Casimir bounds for a Heisenberg magnet on a graph of twelve sites and 13 bonds

Site i has spin sᵢ and spin vector Sᵢ (ħ = 1). Enclose the lowest eigenvalue E₀ of
  (a) H = S₁·S₂ + 4S₁·S₃ + 2S₂·S₄ + 4S₃·S₄ + 2S₄·S₅ + 2S₅·S₆ + S₅·S₇ + 2S₇·S₈ + 2S₇·S₉ + 4S₉·S₁₀ + 2S₉·S₁₁ + 4S₁₀·S₁₂ + S₁₁·S₁₂, with all spins 1/2
  (b) H = S₁·S₂ + S₁·S₃ + 2S₂·S₄ + 2S₃·S₄ + 2S₄·S₅ + 4S₅·S₆ + 2S₅·S₇ + 4S₇·S₈ + 2S₇·S₉ + 2S₉·S₁₀ + 2S₉·S₁₁ + S₁₀·S₁₂ + S₁₁·S₁₂, with all spins 1
  (c) H = 2S₁·S₂ + 2S₁·S₃ + S₂·S₄ + S₃·S₄ + 2S₄·S₅ − S₅·S₆ + 2S₅·S₇ − S₇·S₈ + 2S₇·S₉ + S₉·S₁₀ + S₉·S₁₁ + 2S₁₀·S₁₂ + 2S₁₁·S₁₂, with all spins 3/2

(a) Giving each term its own lowest eigenvalue, E₀ ≥ −93/4. Larger blocks can do better, and the addition of angular momenta solves some of them.

If the spins of two groups of sites add up to p ≥ q, the scalar product of their spin vectors is at least −q(p + 1). Allowing stars (a site with some of its neighbours), write H as the sum of the left sides in
  S₂·S₄ ≥ −(1/2)·(3/2) = −3/4
  S₅·S₆ ≥ −3/4
  2S₇·S₈ ≥ −2·(1/2)·(3/2) = −3/2
  S₁₀·S₁₂ ≥ −3/4
  S₁·(S₂ + S₃) ≥ −(1/2)·2 = −1
  3S₃·(S₁ + S₄) ≥ −3·(1/2)·2 = −3
  S₄·(S₂ + S₃ + S₅) ≥ −(1/2)·(5/2) = −5/4
  S₅·(S₄ + S₆ + S₇) ≥ −5/4
  2S₉·(S₇ + S₁₀ + S₁₁) ≥ −2·(1/2)·(5/2) = −5/2
  2S₁₀·(S₉ + S₁₂) ≥ −2·(1/2)·2 = −2
  S₁₂·(S₁₀ + S₁₁) ≥ −1
The shared terms add up: 1 + 1 = 2 for S₂·S₄, S₅·S₆, S₄·S₅; 1 + 2 + 1 = 4 for S₁₀·S₁₂; 1 + 3 = 4 for S₁·S₃; 3 + 1 = 4 for S₃·S₄; 2 + 2 = 4 for S₉·S₁₀. So E₀ ≥ −63/4 = −15.75. Allowing bipartite blocks (two groups with every bond between them) gains nothing.

For an upper bound, take the state with
  S₂ + S₃ (spin 1) and S₁ + S₄ (spin 1) coupled to spin 0, with scalar product −2
  S₉ + S₁₂ (spin 1) and S₁₀ + S₁₁ (spin 1) coupled to spin 0, with scalar product −2
  the singlets S₅·S₆ = S₇·S₈ = −3/4
In a group of sites at its largest spin p, Sᵢ acts as sᵢ/p times the group's spin, and an inner bond gives sᵢsⱼ. A bond between separate factors of the state gives ⟨Sᵢᶻ⟩⟨Sⱼᶻ⟩. This gives ⟨H⟩ = −1/2 + 4·(−1/2) + 2·(−1/2) + 4·(−1/2) + 2·(−3/4) + 2·(−3/4) + 4·(−1/2) + 2·(−1/2) + 4·(−1/2) − 1/2 = −14.

Hence −15.75 ≤ E₀ ≤ −14, a gap of 13% of the trial energy's depth below the spectrum's mean (at 0). Numerically (uncertified) E₀ ≈ −14.4670, so the lower bound has 73% of the slack.

(b) Term by term, E₀ ≥ −52.

Allowing stars, write H as the sum of the left sides in
  3S₅·S₆ ≥ −3·1·2 = −6
  3S₇·S₈ ≥ −6
  S₂·(S₁ + S₄) ≥ −1·3 = −3
  S₃·(S₁ + S₄) ≥ −3
  S₄·(S₂ + S₃ + S₅) ≥ −1·4 = −4
  S₅·(S₄ + S₆ + S₇) ≥ −4
  S₇·(S₅ + S₈) ≥ −3
  2S₉·(S₇ + S₁₀ + S₁₁) ≥ −2·1·4 = −8
  S₁₂·(S₁₀ + S₁₁) ≥ −3
Here 3 + 1 = 4 for S₅·S₆, S₇·S₈; 1 + 1 = 2 for S₂·S₄, S₃·S₄, S₄·S₅, S₅·S₇. So E₀ ≥ −40. Allowing bipartite blocks gains nothing.

For an upper bound, take the state with
  S₁₀ + S₁₁ (spin 2) and S₉ + S₁₂ (spin 2) coupled to spin 0, with scalar product −6
  S₂ + S₃ (spin 2) and S₁ + S₄ (spin 2) coupled to spin 0, with scalar product −6
  the singlets S₅·S₆ = S₇·S₈ = −2
This gives ⟨H⟩ = −3/2 − 3/2 + 2·(−3/2) + 2·(−3/2) + 4·(−2) + 4·(−2) + 2·(−3/2) + 2·(−3/2) − 3/2 − 3/2 = −34.

Hence −40 ≤ E₀ ≤ −34, a gap of 18% of the trial energy's depth below the spectrum's mean (at 0).

(c) Term by term, E₀ ≥ −72.

Allowing stars, write H as the sum of the left sides in
  −S₅·S₆ ≥ −9/4
  −S₇·S₈ ≥ −9/4
  2S₁·(S₂ + S₃) ≥ −2·(3/2)·4 = −12
  S₄·(S₂ + S₃ + S₅) ≥ −(3/2)·(11/2) = −33/4
  S₅·(S₄ + S₇) ≥ −(3/2)·4 = −6
  S₇·(S₅ + S₉) ≥ −6
  S₉·(S₇ + S₁₀ + S₁₁) ≥ −33/4
  2S₁₂·(S₁₀ + S₁₁) ≥ −12
Here 1 + 1 = 2 for S₄·S₅, S₅·S₇, S₇·S₉. So E₀ ≥ −57. Allowing bipartite blocks gains nothing.

For an upper bound, take the state with
  S₁ and S₂ + S₃ (spin 3) coupled to spin 3/2 up, with scalar product −6 and ⟨S₁ᶻ⟩ = −9/10, ⟨S₂ᶻ⟩ = ⟨S₃ᶻ⟩ = 6/5
  S₁₀ + S₁₁ (spin 3) and S₁₂ coupled to spin 3/2 down, with scalar product −6 and ⟨S₁₀ᶻ⟩ = ⟨S₁₁ᶻ⟩ = −6/5, ⟨S₁₂ᶻ⟩ = 9/10
  S₄ᶻ = S₇ᶻ = S₈ᶻ = −3/2, S₅ᶻ = S₆ᶻ = S₉ᶻ = 3/2
The moments follow from a rule: if spins p and q are coupled to total spin S with Sᶻ = S, the first has the mean z component [S(S+1) + p(p+1) − q(q+1)]/(2S + 2). This gives ⟨H⟩ = 2·(−3) + 2·(−3) + (6/5)·(−3/2) + (6/5)·(−3/2) + 2·(−3/2)·(3/2) − (3/2)·(3/2) + 2·(3/2)·(−3/2) − (−3/2)·(−3/2) + 2·(−3/2)·(3/2) + (3/2)·(−6/5) + (3/2)·(−6/5) + 2·(−3) + 2·(−3) = −246/5 = −49.2.

Hence −57 ≤ E₀ ≤ −49.2, a gap of 16% of the trial energy's depth below the spectrum's mean (at 0).